Boundary terms in a cluster bound for the extended Hubbard model on the triangular lattice at n = 1

Spin-½ electrons move on an infinite two-dimensional lattice. The bond vectors, in the lattice basis, are (1,0), (0,1), (1,1). Each site has six bonds.

  H = Σ_bonds [−t T_ij + V q_i q_j] + Σ_sites (U/2) q_i²,

with T_ij = Σ_σ (c†_iσ c_jσ + h.c.) and q_i = n_i − 1. Here t = 1, V = 1.5 and U = 10. There is n = 1 electron per site, and e is the ground-state energy per site.

Take the cluster 00 01 02 11 12, with sites numbered 1 to 5 in that order. Sites are named by position, so 10 is the site at (1,0). Which equalities between the means of equivalent operators raise its lower bound on e most, starting from equal weights?

Bounds are rounded outwards (lower ones down, upper ones up). Gaps and percentages come from the printed numbers.

Averaging a ground state over the lattice's symmetries keeps its energy and gives equivalent terms equal means. So if a cluster operator h has the same total coefficient, for each type of term, as one cell of H − μ Σ q_i, then e = ⟨h⟩, which is at least the lowest level λ of h over all sectors of particle number and Sᶻ. Each bound has its own best μ, and a cluster's means refer to a mixture of the lowest states of h with the right density. The cluster has the bonds 12 14 23 24 25 35 45. Equal weights give
  h = −(3/7)(T_12 + T_14 + T_23 + T_24 + T_25 + T_35 + T_45) + (q_1² + q_2² + q_3² + q_4² + q_5²) + (9/14)(q_1 q_2 + q_1 q_4 + q_2 q_3 + q_2 q_4 + q_2 q_5 + q_3 q_5 + q_4 q_5) − μ[0.2(q_1 + q_2 + q_3 + q_4 + q_5)],
and e ≥ −1.4620 at μ ≈ 0.00. The largest sector has 100 states. Some of the means that should agree are (uncertified)
  q_1² 0.259, q_2² 0.317, q_4² 0.267;
  T_12 0.967, T_14 1.080, T_24 0.432, T_45 0.677;
  q_1 q_2 −0.107, q_1 q_4 −0.124, q_2 q_4 −0.051, q_4 q_5 −0.082;
  q_1 0.017, q_2 −0.045, q_4 0.005.

Upper bounds come from trial states. Uncorrelated sites, filled at random so as to minimize just the on-site terms, have energy 0. A Hartree–Fock state in a tripled cell (local spins up to 0.45, hardly any net spin) gives e ≤ −0.4844. Separate strips holding 5/6 of the bonds, in matrix-product states of bond dimension 120, give e ≤ −0.4708. A gap is the distance from a lower bound to −0.4844, relative to the energy 0.4844 gained over the uncorrelated sites.

If operators F and G are equivalent in the lattice, a multiple of F − G may be added to h, and the best one forces ⟨F⟩ = ⟨G⟩. Below, operators are averaged over the permutations generated by (1 3)(4 5). We write S_i for the spin at i, X_ij = Σ_σ (c†_iσ c_jσ + h.c.)(n_i,−σ − ½), Y_ij = Σ_σ (c†_iσ c_jσ + h.c.)(n_i,−σ − n_j,−σ)² and S_ij = ½ c†_i σ c_j + h.c. (σ being the Pauli matrices). For the five types of operator whose means disagree most, among simple ones on up to three orbitals, imposing just the most violated relation gives
  T_14 − T_24, with mean 0.648: e ≥ −1.4136;
  Y_14 − Y_24, with mean 0.630: e ≥ −1.4110;
  S_2·S_4 − S_1·S_4, with mean 0.293: e ≥ −1.4115;
  q_2² T_14 − q_1² T_24, with mean 0.236: e ≥ −1.3709;
  S_2·S_45 − S_1·S_24, with mean 0.228: e ≥ −1.4158.
Each step below makes such trials and keeps the best, reoptimizing all coefficients. An arrow is a translation, and ~ another symmetry.
step | F | G | their sites | ⟨F⟩, ⟨G⟩ before | both after | lower bound | its rise as a share of the starting gap
1 | q_2² T_14 | q_1² T_24 | 01 00 11 ~ 00 01 11 | 0.332, 0.096 | 0.142 | −1.3709 | 9.3%
2 | S_2·S_4 | S_1·S_4 | 01 11 ~ 00 11 | 0.076, −0.329 | −0.074 | −1.3146 | 5.8%
3 | q_4² T_23 | q_4² T_35 | 11 01 02 ~ 11 02 12 | 0.220, 0.109 | 0.175 | −1.2970 | 1.8%
4 | q_1 T_24 | q_2 T_45 | 00 01 11 ~ 01 11 12 | −0.019, −0.188 | −0.073 | −1.2850 | 1.2%
5 | Y_12 | Y_24 | 00 01 ~ 01 11 | 0.582, 0.441 | 0.498 | −1.2789 | 0.6%
6 | q_4² T_23 | q_1² T_45 | 11 01 02 ~ 00 11 12 | 0.178, 0.129 | 0.155 | −1.2722 | 0.7%
7 | q_1 T_25 | q_4 T_23 | 00 01 12 ~ 11 01 02 | 0.104, 0.036 | 0.070 | −1.2652 | 0.7%
8 | q_2² | q_1² | 01 → 00 | 0.255, 0.199 | 0.234 | −1.2581 | 0.7%
9 | Y_14 | Y_45 | 00 11 ~ 11 12 | 0.640, 0.376 | 0.568 | −1.2502 | 0.8%
10 | Y_45 | Y_24 | 11 12 ~ 01 11 | 0.568, 0.451 | 0.492 | −1.2341 | 1.6%
11 | X_42 | X_21 | 11 01 ~ 01 00 | 0.060, −0.021 | 0.023 | −1.2141 | 2.0%
12 | S_4·S_5 | S_1·S_2 | 11 12 → 00 01 | −0.073, −0.150 | −0.132 | −1.2045 | 1.0%

At step 3 the largest mismatch, 0.296 between T_12 and T_14, would have gained 0.0076, against 0.0176 for the one kept. Steps 1, 2, 3, 4, 5, 6, 7, 9, 10, 11 and 12 bring in operators that h did not contain. Rounded to three decimals, which removes step 1, the final certificate, at μ = 0.733, adds to h
  −0.07(S_2·S_4 − S_1·S_4) − 0.011(q_4² T_23 − q_4² T_35) + 0.128(q_1 T_24 − q_2 T_45) − 0.014(Y_12 − Y_24) + 0.261(q_4² T_23 − q_1² T_45) + 0.407(q_1 T_25 − q_4 T_23) + 1.067(q_2² − q_1²) + 0.382(Y_14 − Y_45) + 0.454(Y_45 − Y_24) + 0.42(X_42 − X_21) + 0.228(S_4·S_5 − S_1·S_2).
With 0, 1, 2, … electrons the lowest levels are about 10.23, 4.74, 0.49, −0.74, −1.204, −1.205, −1.205, −0.72, 1.06, 4.03, 8.77. The proved minimum gives e ≥ −1.2047. A separate certificate, not shown, has less rounded coefficients, and its own minimum over all particle numbers gives −1.2045.

Optimizing the weights of H's terms imposes 10 relations and gives −1.2293. Whole families, with P_ij = c†_i↑ c†_i↓ c_j↓ c_j↑ + h.c. and R_kij = c†_k↑ c†_k↓ (c_i↓ c_j↑ + c_j↓ c_i↑) + h.c., add to that:
family | more relations | lower bound | share of that gap closed
+ X_ij | 7 | −1.1879 | 5.6%
+ q_k² S_i·S_j | 8 | −1.1939 | 4.8%
+ S_k·S_ij | 8 | −1.1983 | 4.2%
+ q_k S_i·S_j | 8 | −1.2044 | 3.3%
+ R_kij | 8 | −1.2049 | 3.3%
+ q_k T_ij | 8 | −1.2055 | 3.2%
+ q_i q_j² | 7 | −1.2135 | 2.1%
+ q_k² T_ij | 8 | −1.2148 | 1.9%
+ S_i·S_j | 3 | −1.2245 | 0.6%
+ P_ij | 3 | −1.2268 | 0.3%
+ q_i² q_j² | 3 | −1.2283 | 0.1%
+ Y_ij | 3 | −1.2287 | 0.1%
+ the families on up to two orbitals together | 26 | −1.1796 | 6.7%
+ the families on up to three orbitals together | 76 | −1.1245 | 14%
The first eight families' largest mismatches at the optimized weights are X_42 0.045 against X_21 −0.019; q_4² S_3·S_5 −0.012 against q_4² S_2·S_3 −0.037; S_4·S_12 −0.129 against S_2·S_14 −0.170; q_1 S_4·S_5 −0.018 against q_1 S_2·S_5 −0.046; R_125 −0.069 against R_423 −0.119; q_1 T_25 0.112 against q_1 T_45 0.054; q_1 q_2² 0.005 against q_2 q_4² −0.009; q_4² T_23 0.212 against q_4² T_35 0.181.
The family q_k q_i q_j, with two relations, gains next to nothing alone and has no row. The last row took 3 s from a warm start, and the twelve chosen relations reach 76% of its gain over their starting point.

The gap 0.6401 of the best bound splits among the terms of H by the difference of their uncertified means:
term | coefficient per site | mean in the bound | in the best trial state | part of the gap
q_i² | 5 | 0.261 | 0.095 | −0.830
T_ij | −3 | 0.716 | 0.298 | 1.254
q_i q_j | 4.5 | −0.063 | −0.015 | 0.216

Result: −1.1245 ≤ e ≤ −0.4844, a gap of 132%. The lower bound comes from adding the families on up to three orbitals together, by a separate certificate that is not shown.